The one-dimensional soft-Coulomb model of H₃

Three electrons on a continuous line repel by w(r) = 1/√(r² + 0.5625), in atomic units. Fixed nuclei of charges 1, 1 and 1 at x = −2.75, −0.25 and 2.75 attract each with v(x) = −1/√((x + 2.75)² + 0.5625) − 1/√((x + 0.25)² + 0.5625) − 1/√((x − 2.75)² + 0.5625). E is the lowest doublet, and E′ the lowest quartet. Nuclear repulsion is not included.

Bounds, including those on v and orbital energies, are rounded outwards (lower ones down, upper ones up). Gaps come from the printed numbers.

Cutting the line at ±12 with Neumann conditions can only lower E, and v ≥ −0.261 outside. With one, two or three electrons out there, their repulsion dropped and the rest bounded as below, the energy is at least −2.828 − 0.261 = −3.089, −1.679 − 2 × 0.261 = −2.201 or −3 × 0.261 = −0.783. So a lower bound for |x| < 12 holds on the whole line, up to −3.089.

At the nuclei, v(−2.75) = −4/3 − 1/√6.8125 − 1/√30.8125 = −1.897, v(−0.25) = −1/√6.8125 − 4/3 − 1/√9.5625 = −2.040 and v(2.75) = −1/√30.8125 − 1/√9.5625 − 4/3 = −1.837. Inside the cuts, orbitals 1 to 4 have energies of at least −1.679, −1.427, −1.227, −0.779. Dropping w gives E ≥ −2 × 1.679 − 1.427 = −4.785.

A preliminary trial state gives E ≤ −3.49. Bazley's inequality w ≥ P[P(w + c)⁻¹P]⁻¹P − c holds for any projection P and shift c > 0. If P keeps the orbital products with energy under the cutoff −3.49 + 3c, all others stay at or above −3.49, and a finite matrix gives the bound. Projected singly, the pairs in the orbitals (1,1,2), even or odd under exchange, would trade means for harmonic means:
pair | number | ⟨w⟩ | 1/⟨1/(w + 0.02)⟩ − 0.02
(1,1) even | 1 | 0.733 | 0.563
(1,2) odd | 1.5 | 0.492 − 0.143 ≈ 0.349 | 0.296
(1,2) even | 0.5 | 0.492 + 0.143 ≈ 0.635 | 0.469
First order is about −4.785 + 0.733 + 1.5 × 0.349 + 0.5 × 0.635 ≈ −3.211. The cutoff −3.43 keeps 27 doublets and gives −3.514. The best trial state's main configurations in the first eight orbitals have these uncertified weights.
orbitals | energy | in that matrix's lowest state | in the best trial state
(1,1,2) | −2 × 1.679 − 1.427 = −4.785 | 0.6454 | 0.6177
(1,2,3) | −1.679 − 1.427 − 1.227 = −4.333 | 0.1809 | 0.1899
(1,1,3) | −2 × 1.679 − 1.227 = −4.585 | 0.0692 | 0.0651
(1,1,4) | −2 × 1.679 − 0.779 = −4.137 | 0.0393 | 0.0435
(2,3,3) | −1.427 − 2 × 1.227 = −3.881 | 0.0269 | 0.0290
(1,3,4) | −1.679 − 1.227 − 0.779 = −3.685 | 0.0100 | 0.0136
(2,2,3) | −2 × 1.427 − 1.227 = −4.081 | 0.0087 | 0.0097
all others | – | 0.0196 | 0.0315

Rayleigh–Ritz with walls at ±12 gives upper bounds, and gaps are relative to w's effect, 1.29.
c | cutoff | Neumann states | lower | upper | gap | time
0.02 | −3.43 | 27 | −3.514 | −3.482 | 2.5% | 30 ms
0.2 | −2.89 | 71 | −3.5028 | −3.4936 | 0.71% | 40 ms
0.5 | −1.99 | 229 | −3.4994 | −3.4964 | 0.23% | 60 ms
1 | −0.49 | 796 | −3.49793 | −3.49706 | 0.067% | 0.27 s
So −3.49793 ≤ E ≤ −3.49706. Removing electrons in turn (the least spin is lowest, by Lieb–Mattis) leaves H₃⁺ in [−2.82703, −2.82702], costing 0.67003 to 0.67091, then H₃²⁺ in [−1.67851, −1.67850], costing 1.14851 to 1.14853.

The same method encloses the other state.
state | bound without w (inside the cuts) | main orbitals and weight | lower | upper | minus E
lowest quartet | −4.333 | (1,2,3), 92% | −3.36095 | −3.36080 | [0.13611, 0.13713]

Moving the three nuclei gives:
spacings | nuclear repulsion | that plus E | E′ − E
1.5, 2 | w(1.5) + w(2) + w(3.5) = 1.3438 | [−2.7005, −2.6977] | [0.42391, 0.42751]
2, 2.5 | w(2) + w(2.5) + w(4.5) = 1.0705 | [−2.6619, −2.6602] | [0.2544, 0.2578]
2.5, 3 | w(2.5) + w(3) + w(5.5) = 0.886662 | [−2.61127, −2.61039] | [0.13611, 0.13713]
3, 3.5 | w(3) + w(3.5) + w(6.5) = 0.7556 | [−2.57554, −2.57474] | [0.06433, 0.06559]
4, 4.5 | w(4) + w(4.5) + w(8.5) = 0.5821 | [−2.54901, −2.54876] | [0.01131, 0.01167]
The total rises at each step outwards.